Zero-point isotope shift between ¹²⁰Sn¹H and ¹²⁰Sn³H

The ²Π state of ¹²⁰Sn¹H, not rotating and with electron spin ignored, is modelled in cm⁻¹ on the whole line by

H = −28.51 d²/dx² + V, V = 26400y² − 1300y³ + 1300y⁴ − 500y⁵, y = 1 − e⁻ˣ < 1.

Here x = 1.3(r − 1.766) for a bond length r in Å, and the reduced mass 0.9994 u gives the kinetic coefficient K = 28.51. V was fitted to CCSD(T)/def2-TZVPP energies from 1.43 to 2.52 Å (rms error 4 cm⁻¹ about its unrounded minimum) and made to keep a single well outside that range; the rounded numbers define H.

For ¹²⁰Sn³H (reduced mass 2.942 u) V is the same and K = 9.684. With E(K) the lowest eigenvalue, bound Δ = E(28.51) − E(9.684), and the rms spread of r in ¹²⁰Sn¹H. All claims are about this model, not about experiment.

Bounds, including derived ones and any figure marked "at least", are rounded outwards (lower ones down, upper ones up). Percentages of Δ come from the printed bounds, and ⟨V⟩ is the printed upper bound less the kinetic energy.

Sturm's theorem gives V ≥ 25900y², a Morse curve, so at each K used below

E(K) ≥ √(25900K) − K/4.

This is 852.17 for ¹²⁰Sn¹H and 498.39 for ¹²⁰Sn³H. The state exp(−px − be⁻ˣ) has kinetic energy Kp/2. For ¹²⁰Sn¹H, p = 29.96 and b = 30.5 give 427.0798 and ⟨V⟩ ≈ 434.0113, so E ≤ 861.0911, with energy variance 70.14. For ¹²⁰Sn³H, p = 51.76 and b = 52.3 give 250.6219 and ⟨V⟩ ≈ 252.8070, so E ≤ 503.4289, with energy variance 11.44. From V ≥ 25900y², the next levels are at least 2513 and 1480. Temple's inequality subtracts 70.14/1651.9 and 11.44/976.57, leaving the lower bounds 861.0485 and 503.4171.

Subtracting gives 348 ≤ Δ ≤ 363 with the Morse bound. But H is linear in K, so E(K) is concave, and the slope Δ/18.826 lies between those of chords reaching a distance h further out on either side, to fictitious masses. Errors in E are then multiplied by 18.826/h, while curvature costs more as h grows. With h = 5, the Morse formula gives E(33.51) ≥ 923.23 and E(4.684) ≥ 347.13, so

(923.23 − 861.0911)/5 ≤ Δ/18.826 ≤ (503.4289 − 347.13)/5, or 233 ≤ Δ ≤ 589.

The table repeats this with three grades of bound on E, each also calculated at the fictitious masses. The last multiplies the trial state by a sextic in y (5 ms per mass), which gives [861.079610, 861.079611] and [503.425412, 503.425413] for the two real ones.

Δ from | Morse | Temple | Temple, 7 functions
subtraction | [348, 363] | [357.619, 357.674] | [357.654197, 357.654199]
h = 5 | [233, 589] | [270, 576] | [270, 576]
h = 1 | [108, 591] | [278, 501] | [279, 501]
h = 0.4 | [−142, 725] | [279, 493] | [281, 493]
h = 0.1 | [−1399, 1433] | [274, 491] | [281, 489]
h = 0.02 | [−8116, 5224] | [242, 499] | [282, 488]

With the Morse bound, subtraction (4.2% of Δ) beats the best chords (99.5%, at h = 5). With Temple's, subtraction (0.015% of Δ) beats the best chords (60%, at h = 0.4). With 7 functions, subtraction (5.6×10⁻⁷% of Δ) beats the best chords (58%, at h = 0.02). The table's best ends give 357.654197 ≤ Δ ≤ 357.654199 cm⁻¹. The harmonic rule √26400·(√28.51 − √9.684) = 361.936 is too high by at least 4.2; less the Morse term 18.826/4 it is 357.230, too low by at least 0.42.

The slope dE/dK is ⟨−d²/dx²⟩. Chords to K = 28.51 ± 0.03, with 11 functions, put it between 14.9834 and 14.9916, so Heisenberg's inequality gives Var x ≥ 1/(4·14.9916). In the other direction, the sum rule Σₙ(Eₙ − E₀)|x₀ₙ|² = 28.51 gives Var x ≤ 28.51/(E₁ − E₀). From V ≥ 25900y², E₂ ≥ 4118, and Lehmann's method with 10 functions proves E₁ − E₀ ≥ 1677.7. Dividing by the scale 1.3 Å⁻¹, the rms spread of r in ¹²⁰Sn¹H lies in [9.933, 10.028] pm. A grid solution has 9.981 pm, with 1.9% of the sum rule beyond n = 1 (both uncertified). The harmonic value 9.8603 pm is too low by at least 0.072 pm.

Gaps and ratios use the printed bounds unless stated. Intermediate decimals and uncertified values are each rounded from full precision.